Casimir bounds for V₅Cr₃ as a polyhedron of 6 triangles and 3 quadrilaterals

Sites 1, 5, 6, 7, 8 are V⁴⁺ (s = 1/2); sites 2, 3, 4 are Cr³⁺ (s = 3/2). H = Σ J Sᵢ·Sⱼ over 15 bonds (model values, cm⁻¹):
J = 200 on 5–8, 7–8
J = 30 on 1–2, 1–4, 2–7, 3–5, 3–7, 4–5
J = 20 on 1–8, 5–6, 5–7, 6–7, 6–8
J = 16 on 2–3, 3–4
Bound E₀, the lowest of its 2048 energies, by splitting H into solvable pieces.

Bounds are rounded outwards (lower ones down, upper ones up). Gaps, the slack and its shares come from the printed numbers.

If H is a sum of pieces, E₀ is at least the sum of their lowest eigenvalues. S(A) sums the spins on the sites A, so S(A)² = Σ s(s+1) + 2Σ Sᵢ·Sⱼ. Two such spins of sizes a and b, coupled to c (written a ⊗ b → c), have S(A)·S(B) = [c(c+1) − a(a+1) − b(b+1)]/2. Images are under (2 4)(5 7).

Minimizing each bond, E₀ ≥ −6×30×(1/2)×(3/2 + 1) − 5×20×(1/2)×(1/2 + 1) − 2×16×(3/2)×(3/2 + 1) − 2×200×(1/2)×(1/2 + 1) = −720. That would need S₃·S(2,4,5,7) = −2×3.75 − 2×1.25 = −10, below its minimum −7.5.

A star is a site with some of its neighbours. A linear program shares the couplings among stars:
  20 S₅·S(3,4,6,8) ≥ −20×(1/2)×(4 + 1) = −50; likewise S₇·S(2,3,6,8)
  10 S₅·S(3,4,7,8) ≥ −10×(1/2)×(4 + 1) = −25; likewise S₇·S(2,3,5,8)
  20 S₈·S(1,5,7) ≥ −20×(1/2)×(3/2 + 1) = −25
  20 S₈·S(5,6,7) ≥ −20×(1/2)×(3/2 + 1) = −25
  30 S₁·S(2,4) ≥ −30×(1/2)×(3 + 1) = −60
  16 S₃·S(2,4) ≥ −16×(3/2)×(3 + 1) = −96
  130 S₈·S(5,7) ≥ −130×(1/2)×(1 + 1) = −130
Pairs in several pieces get their full J: 20 + 10 = 30 on 2–7, 3–5; 2×10 = 20 on 5–7; 130 + 3×20 + 10 = 200 on 5–8 (and pairs equivalent by symmetry). So E₀ ≥ −2×50 − 2×25 − 25 − 25 − 60 − 96 − 130 = −486. No weights do better: ⟨Sᵢ·Sⱼ⟩ = −1 on 1–2, 1–4, 2–7, 4–5; −0.25 on 1–8, 5–6, 5–7, 6–7, 6–8; −3 on 2–3, 3–4; −0.75 on 3–5, 3–7; −0.5 on 5–8, 7–8 obeys all such inequalities at this energy. But it makes S(2,3,7)² = 8.25 + 2×(−3 − 1 − 0.75) = −1.25, below its minimum 0.75.

Adding triangles and tetrahedra:
  10 S₅·S(3,4,6,8) ≥ −10×(1/2)×(4 + 1) = −25; likewise S₇·S(2,3,6,8)
  20 S₁·S(2,4,8) ≥ −20×(1/2)×(7/2 + 1) = −45
  4 S₅·S(3,4,8) ≥ −4×(1/2)×(7/2 + 1) = −9; likewise S₇·S(2,3,8)
  10 S₁·S(2,4) ≥ −10×(1/2)×(3 + 1) = −20
  8 S(2,3,7)² ≥ 8×(1/2)×(3/2) = 6; likewise S(3,4,5)²
  5 S(5,6,8)² ≥ 5×(1/2)×(3/2) = 3.75; likewise S(6,7,8)²
  10 S(5,7,8)² ≥ 10×(1/2)×(3/2) = 7.5
  156 S₈·S(5,7) ≥ −156×(1/2)×(1 + 1) = −156
Pairs in several pieces get their full J: 20 + 10 = 30 on 1–2; 16 + 10 + 4 = 30 on 2–7, 3–5; 2×10 = 20 on 5–6, 6–8; 156 + 20 + 2×10 + 4 = 200 on 5–8 (and pairs equivalent by symmetry). Subtract the squares' s(s+1) terms, 76×0.75 + 32×3.75 = 177. So E₀ ≥ −2×25 − 45 − 2×9 − 20 + 2×6 + 2×3.75 + 7.5 − 156 − 177 = −439. Bicliques such as S(5,7)·S(3,6,8) gain nothing.

S(A)², S(B)² and S(A)·S(B) commute, so mixed pieces are solvable too, bonded or not:
  (672/61) S(2,4,8)·S(3,5,7) + (144/61) S(2,4,8)² + 10 S(3,5,7)² is least at 7/2 ⊗ 3/2 → 2: (672/61)×(−27/4) + (144/61)×(63/4) + 10×(15/4) = 39/122
  −(176/61) S(2,3)·S(5,6,8) + (22/61) S(2,3)² + (217/61) S(5,6,8)² is least at 2 ⊗ 1/2 → 5/2: −(176/61)×1 + (22/61)×6 + (217/61)×(3/4) = 475/244 [2 images]
  (786/61) S₅·S(3,4,6,8) + (88/61) S(3,4,6,8)² is least at 1/2 ⊗ 2 → 3/2: (786/61)×(−3/2) + (88/61)×6 = −651/61 [2 images]
  20 S₁·S(2,4,8) + (319/366) S(2,4,8)² is least at 1/2 ⊗ 7/2 → 3: 20×(−9/4) + (319/366)×(63/4) = −15261/488
  −(496/61) S(2,7)·S(4,5) + (186/61) S(2,7)² + (186/61) S(4,5)² is least at 2 ⊗ 2 → 4: −(496/61)×4 + (186/61)×6 + (186/61)×6 = 248/61
  10 S₁·S(2,4) + (5/6) S(2,4)² is least at 1/2 ⊗ 3 → 5/2: 10×(−2) + (5/6)×12 = −10
  −(336/61) S₈·S(2,3) + (42/61) S(2,3)² is least at 1/2 ⊗ 2 → 5/2: −(336/61)×1 + (42/61)×6 = −84/61 [2 images]
  (10308/61) S₈·S(5,7) + (248/61) S(5,7)² is least at 1/2 ⊗ 1 → 1/2: (10308/61)×(−1) + (248/61)×2 = −9812/61
  −(175/183) S₂·S₈ ≥ −(175/183)×(3/2)×(1/2) = −175/244; likewise S₄·S₈
Pairs in several pieces get their full J: 20 + 10 = 30 on 1–2; 672/61 + 176/61 + 84/61 + 44/61 = 16 on 2–3; 288/61 + 319/183 + 5/3 − 496/61 = 0 on 2–4; 672/61 − 176/61 − 496/61 = 0 on 2–5; 176/61 − 176/61 = 0 on 2–6; 786/61 + 672/61 + 372/61 = 30 on 2–7; 288/61 + 176/61 + 319/183 − 175/183 − 176/61 − 336/61 = 0 on 2–8; 20 + 786/61 − 176/61 = 30 on 3–5; 2×176/61 − 2×176/61 = 0 on 3–6; 672/61 + 2×176/61 − 2×176/61 − 2×336/61 = 0 on 3–8; 786/61 + 434/61 = 20 on 5–6; 20 + 496/61 − 496/61 = 20 on 5–7; 10308/61 + 786/61 + 672/61 + 434/61 = 200 on 5–8; 2×434/61 + 2×176/61 = 20 on 6–8 (and pairs equivalent by symmetry). Subtract the squares' s(s+1) terms, (2086/61)×(15/4) + (23635/366)×(3/4) = 86215/488. So E₀ ≥ 39/122 + 2×475/244 − 2×651/61 − 15261/488 + 248/61 − 10 − 2×84/61 − 9812/61 − 2×175/244 − 86215/488 = −24159/61.

Any state's mean energy bounds E₀ from above. A collinear state with 2, 4, 6, 8 down frustrates 3–5, 3–7, 5–7, 6–8 and gives −2×50 − 2×36 − 4×22.5 − 3×5 + 2×5 + 2×22.5 = −222. In a coupled state Sᵢ acts as gᵢS(A) (projection theorem), with g = 1 at first. Joining A to B adds the energy K times the product S(A)·S(B), where K = Σ J gᵢgⱼ over the bonds between them:
  Align S(1,3) to 2: g = 1/4 for s = 1/2 and 3/4 for s = 3/2.
  Align S(2,4) to 3: g = 1/2.
  Align S(5,7) to 1: g = 1/2, inner bonds 20×0.25 = 5.
  S(5,7) with S₈, 1 ⊗ 1/2 → 1/2: product (0.75 − 2 − 0.75)/2 = −1, K = 2×200×(1/2) = 200, energy −200; g scales by (2 − 1)/0.75 = 4/3 and −1/3.
  S(1,3) with S(2,4), 2 ⊗ 3 → 1: product (2 − 6 − 12)/2 = −8, K = 2×30×(1/4)×(1/2) + 2×16×(1/2)×(3/4) = 19.5, energy −156; g scales by (6 − 8)/2 = −1 and 2.
  S(1,2,3,4) with S₆, 1 ⊗ 1/2 → 3/2: product (3.75 − 2 − 0.75)/2 = 0.5, K = 0, energy 0; g scales by (2 + 0.5)/3.75 = 2/3 and 1/3.
  S(1,2,3,4,6) with S(5,7,8), 3/2 ⊗ 1/2 → 1: product (2 − 3.75 − 0.75)/2 = −1.25, K = 20×(−1/3)×(−1/6) + 2×30×(2/3)×(2/3) + 2×30×(−1/2)×(2/3) + 2×20×(1/3)×(2/3) + 20×(−1/3)×(1/3) = 130/9, energy −325/18.
So E₀ ≤ 5 − 200 − 156 − 325/18 = −6643/18, with S = 1.

method | certified E₀ | relative gap to −375.46
15 bonds | ≥ −720.00 | 92%
+ 90 stars | ≥ −486.00 | 29%
+ 8 triangles and tetrahedra | ≥ −439.00 | 17%
+ 11 bicliques | ≥ −439.00 | 17%
13 pieces as above | ≥ −396.05 | 5.5%
best mixed pieces found (<0.1 s) | ≥ −392.91 | 4.6%
SDP, ⟨O†O⟩ ≥ 0 for O linear in the spins (18 moments, <0.1 s) | ≥ −571.21 | 52%
SDP, O quadratic (168 moments, <0.1 s) | ≥ −378.48 | 0.80%
collinear | ≤ −222.00 | 41%
coupled | ≤ −369.05 | 1.7%
diagonalization (blocks ≤ 91, <0.1 s) | −375.47 to −375.46 | 0

Uncertified ⟨Sᵢ·Sⱼ⟩, averaged over images, in the ground state (coupled state in brackets): −0.99 (−1.00) on 1–2, −0.06 (−0.07) on 1–8, −2.84 (−3.00) on 2–3, −0.19 (−0.56) on 2–7, −0.13 (0.42) on 3–5, −0.38 (−0.28) on 5–6, 0.25 (0.25) on 5–7, −0.50 (−0.50) on 5–8, 0.20 (0.14) on 6–8. The last split's slack, −375.46 + 396.05 = 20.59, divides among its pieces by how far their means in that state (from unrounded correlations) exceed their minima:
piece | mean | minimum | share with images
(786/61) S₅·S(3,4,6,8) + (88/61) S(3,4,6,8)² | −8.9 | −651/61 | 17%
(672/61) S(2,4,8)·S(3,5,7) + (144/61) S(2,4,8)² + 10 S(3,5,7)² | 3.8 | 39/122 | 17%
−(336/61) S₈·S(2,3) + (42/61) S(2,3)² | 0.35 | −84/61 | 17%
−(176/61) S(2,3)·S(5,6,8) + (22/61) S(2,3)² + (217/61) S(5,6,8)² | 3.4 | 475/244 | 14%
−(496/61) S(2,7)·S(4,5) + (186/61) S(2,7)² + (186/61) S(4,5)² | 6.8 | 248/61 | 13%
20 S₁·S(2,4,8) + (319/366) S(2,4,8)² | −29.45 | −15261/488 | 9%
(10308/61) S₈·S(5,7) + (248/61) S(5,7)² | −159.46 | −9812/61 | 7%
−(175/183) S₂·S₈ | −0.10 | −175/244 | 6%
10 S₁·S(2,4) + (5/6) S(2,4)² | −9.89 | −10 | 1%
Rounding makes the shares total 101%.

Diagonalization finds S = 1 for the ground state. It puts other total spins, led by 2, above −368.74, so at least 6.72 cm⁻¹ higher.